The saturation field of the Hubbard model on a two-dimensional net with hexagons and two sites per cell

Spin-½ electrons move on an infinite two-dimensional lattice with sites A and B in each cell. Each cell's bonds, with the far end's cell offset in brackets, are of two types:
  α: A–B, B–A(1,0)
  β: A–A(1,1)
Coordination numbers are 4 for A, and 2 for B.

  H = −Σ_bonds t T_ij + Σ_sites (U/2) q_i²,

with T_ij = Σ_σ (c†_iσ c_jσ + h.c.) and q_i = n_i − 1. Here t = 1 and U = 5. There is n = 1 electron per site. A field adds −ω times the total Sᶻ. What is the least ω = ω_c at which the state with all spins up is a ground state?

Bounds are rounded outwards (lower ones down, upper ones up), and Lanczos's values of Δ up; a tiny safety margin can shift even round values. Percentages come from the printed bounds.

A lower bound on ω_c. The polarized state cannot hop, and is an eigenstate of H with energy 0 per site. If one flipped spin changes H by Δ, a dilute gas of them wins for ω < −Δ. Apply 2 S⁻_A − S⁻_B, summed over the cells R with phase exp(ik·R) at k = (0, π). Lanczos's recursion from this state has the diagonal elements 0, 5, 2075/417, ≈4.9576, ≈4.9991 and squared couplings 13.6, 834/85, ≈12.254, ≈10.312. Numbers marked ≈ are rounded from exact fractions, which the later steps use. Two vectors give Δ = 2.5 − √(6.25 + 13.6) ≤ −1.9553, and further ones −2.2897, −2.3959 and −2.4289.
A larger basis has every configuration, up to translation, that H reaches in a few steps from a flip within one site. With 118 of them, the lowest Δ is about −1.468 at k = (0, 0), −1.922 at (0, π/2), −2.441 at (0, π), −1.141 at (2π/3, −2π/3), −2.140 at (π, 0), −1.509 at (π, π/2) and −0.793 at (π, π). At k = (0, π) the proved bounds are:
steps | configurations | ω_c is at least
1 | 8 | 1.9617
2 | 22 | 2.2966
3 | 46 | 2.4017
4 | 78 | 2.4319
6 | 166 | 2.4437
9 | 358 | 2.4450
Going on to 622 configurations adds nothing at this precision.
The flip can also fall apart. A hole at k = (0, π) changes H by at most −0.7360, and a distant down electron at k = (0, 0) by at most −0.7360, so ω_c ≥ 1.472, which is no better.

An upper bound. Spread the terms of one cell of H − ωSᶻ over equivalent places in a cluster operator h, or in several (I, II, …). The whole is then a positive sum of symmetric copies of these, so if all spins up is lowest in each, it is an exact ground state. The table has the least ω for which this was proved, with each type of term's total shared equally and with the shares optimized. In equal sharing, each of several clusters counts once for every symmetric copy that it has per cell. Sites are named by position, so B10 is site B of cell (1,0).
row | sites | bonds | equal weights | optimized | excess over 2.445 | seconds
(a) | A00 B00; A00 A11 | 1α; 1β | 5.882 | 4.301 | 76% | <0.1
(b) | A00 B00 A11 | 1α 1β | 4.532 | 3.849 | 57% | <0.1
(c) | A00 B00 A11 B11 | 2α 1β | 3.760 | 3.760 | 54% | <0.1
(d) | A00 B00 A10 A11 | 2α 1β | 4.705 | 3.498 | 43% | <0.1
(e) | A00 B01 A11 B11 A22 | 2α 2β | 5.412 | 3.310 | 35% | 0.1
(f) | A00 B00 A10 A11 B11 A21 | 4α 2β | 3.360 | 3.360 | 37% | 0.3
(g) | A00 A01 B01 A11 B11 A22 | 3α 2β | 5.165 | 3.096 | 27% | 0.5
(h) | A00 B00 B01 A10 A11 B11 A21 | 5α 2β | 3.538 | 3.288 | 34% | 2
(i) | A00 A01 B01 A11 B11 A21 A22 | 4α 2β | 5.718 | 3.002 | 23% | 2

Row (a), with sites numbered from 1 as listed, has bonds α 12 in I and β 12 in II. At ω = 4.31, take
  h on I = −2 T_12 − 0.145 q_1² + 2.5 q_2² − 2.155 Sᶻ_1 − 4.31 Sᶻ_2.
  h on II = −T_12 + 2.645(q_1² + q_2²)/2 − 2.155(Sᶻ_1 + Sᶻ_2)/2.
All spins up has −3.2325 and −1.0775. With Sᶻ lower by ½, 1, 3/2, … the lowest levels exceed that by about 0.06, 0.006, 3.88, 6.47 on I; 0.86, 0.002, 1.94, 2.16 on II. So ω_c ≤ 4.31. The table's 4.301 has a separate certificate, not shown, with less rounded coefficients.

Row (b) has bonds α 12, β 13. At ω = 3.86, take
  h = −2 T_12 − T_13 + 2.79 q_1² − 0.29 q_3² + 2.5 q_2² − 2.652 Sᶻ_1 − 1.208 Sᶻ_3 − 3.86 Sᶻ_2.
All spins up has −3.86. The levels exceed that by about 0.002, 0.006, 0.96, 2.01, 6.07, 7.72. So ω_c ≤ 3.86. The table's 3.849 has a separate certificate.

Row (e) has bonds α 23 34, β 13 35. At ω = 3.31, take
  h = −2(T_23 + T_34)/2 − (T_13 + T_35)/2 + 0.358(q_1² + q_5²)/2 + 2.142 q_3² + 2.5(q_2² + q_4²)/2 − 0.972(Sᶻ_1 + Sᶻ_5)/2 − 2.338 Sᶻ_3 − 3.31(Sᶻ_2 + Sᶻ_4)/2.
All spins up has −3.31. The levels exceed that by about 0.18, 0.0003, 0.33, 0.45, 1.18, 1.37, 2.78, 2.86, 5.63, 6.62. So ω_c ≤ 3.31.

Row (g) has bonds α 23 34 45, β 14 46. At ω = 3.1, take
  h = −0.476 T_23 − 1.021 T_34 − 0.503 T_45 − (T_14 + T_46)/2 + 0.602(q_1² + q_6²)/2 − 0.061 q_2² + 1.959 q_4² + 2.002 q_3² + 0.498 q_5² − 0.929(Sᶻ_1 + Sᶻ_6)/2 − 0.302 Sᶻ_2 − 1.869 Sᶻ_4 − 2.349 Sᶻ_3 − 0.751 Sᶻ_5.
All spins up has −3.1. The levels exceed that by about 0.001, 0.001, 0.05, 0.17, 0.45, 0.57, 1.07, 1.19, 2.47, 2.90, 5.44, 6.20. So ω_c ≤ 3.1. The table's 3.096 has a separate certificate.

Row (i) is best, and equal weights reach only 3.36. Result: 2.445 ≤ ω_c ≤ 3.002. So no larger complex can lie more than 0.557 per flip below the best of the trial states. The upper bound comes from row (i), by a separate certificate that is not shown.